A renormalized lower bound for the cluster chain in a field

Each site n ∈ ℤ has a spin ½, with Pauli matrices Xₙ, Yₙ, Zₙ, and

H = Σₙ [−XₙZₙ₊₁Xₙ₊₂ − 1.5 Zₙ].

Bound the ground-state energy per site, e, by consistent marginals that a matrix-product tensor compresses.

Bounds are rounded outwards (lower ones down, upper ones up). Gaps come from the printed numbers.

Take the matrix-product state with A(↑) = [[20, 1], [−1, −15]] and A(↓) = [[−6, 6], [−6, −5]]. On the entries 11, 12, 22 of a symmetric M, its transfer map M → ΣAMAᵀ is [[436, −32, 37], [16, −307, −45], [37, 90, 250]], with leading eigenvalue 442.95. Contracting with the left and right fixed points [[0.836, −0.008], [−0.008, 0.164]] and [[0.836, 0.008], [0.008, 0.164]] (shown rounded) gives ⟨XₙZₙ₊₁Xₙ₊₂⟩ = 0.43255 and ⟨Zₙ⟩ = 0.78284, so e ≤ −1.6068. Bond dimension χ = 48 gives e ≤ −1.67192. The best product state found has −1.53125, which puts the correlation energy at about 0.14067. Gaps to −1.67192, in brackets below, are fractions of that.

Minimizing the energy over density matrices of a window whose left and right marginals agree gives e ≥ −1.803 on 3 sites (93%), −1.803 on 4 (93%), −1.716 on 5 (31%), −1.716 on 6 (31%), −1.691 on 7 (14%) and −1.691 on 8 (14%), the last in 17 s.

Beyond six sites, keep only ω = (1⊗W⊗1)ρ(1⊗W⊗1)ᵀ, of side 4χ², where W sends the inner spins to the product of their matrices: ↑↑ → [[399, 5], [−5, 224]], ↑↓ → [[−126, 115], [96, 69]], ↓↑ → [[−126, −96], [−115, 69]], ↓↓ → [[0, −66], [66, −11]], and so on. If R and L multiply in one more spin's matrix on the right and on the left, the next length's ω′ ⪰ 0 has tr_right ω′ = (1⊗R)ω(1⊗R)ᵀ and tr_left ω′ = (L⊗1)ω(L⊗1)ᵀ. The state is also averaged over the rotation by π about z, which the six-site ρ must respect. The true state meets all these conditions whatever the tensor, so each entry below is a lower bound on e. A column ends when it stalls, closes the gap or reaches a preset length.

sites | side of ρ | the tensor above | a χ = 3 tensor with energy −1.661 | a χ = 4 tensor with energy −1.67173
8 | 256 | −1.691 (14%), 0.1 s | −1.691 (14%), 0.4 s | −1.691 (14%), 2 s
12 | 4096 | −1.6793 (5.2%), 0.2 s | −1.6763 (3.1%), 1 s | −1.6762 (3.0%), 13 s
16 | 65536 | −1.6778 (4.2%), 0.3 s | −1.6734 (1.1%), 2 s | −1.6732 (0.91%), 20 s
24 | 2²⁴ | −1.6776 (4.0%), 0.6 s | −1.67241 (0.35%), 3 s | −1.67214 (0.16%), 43 s
32 | 2³² | −1.6776 (4.0%), 0.9 s | −1.67234 (0.30%), 6 s | not run

Compression leaves a gap of 0.00022 at best in this table, 87 times smaller than the 0.01908 of eight full sites. A random χ = 2 tensor gives −1.703 (22%) on 12 sites. Altogether −1.67214 ≤ e ≤ −1.67192. The lower bound comes from the table's entry for 24 sites and χ = 4, and the upper from the state with χ = 48, by separate certificates that are not printed.

uncertified mean | optimum on 24 sites, χ = 4 | a trial state of large χ
XₙZₙ₊₁Xₙ₊₂ | 0.3578 | 0.3559
Zₙ | 0.8763 | 0.8773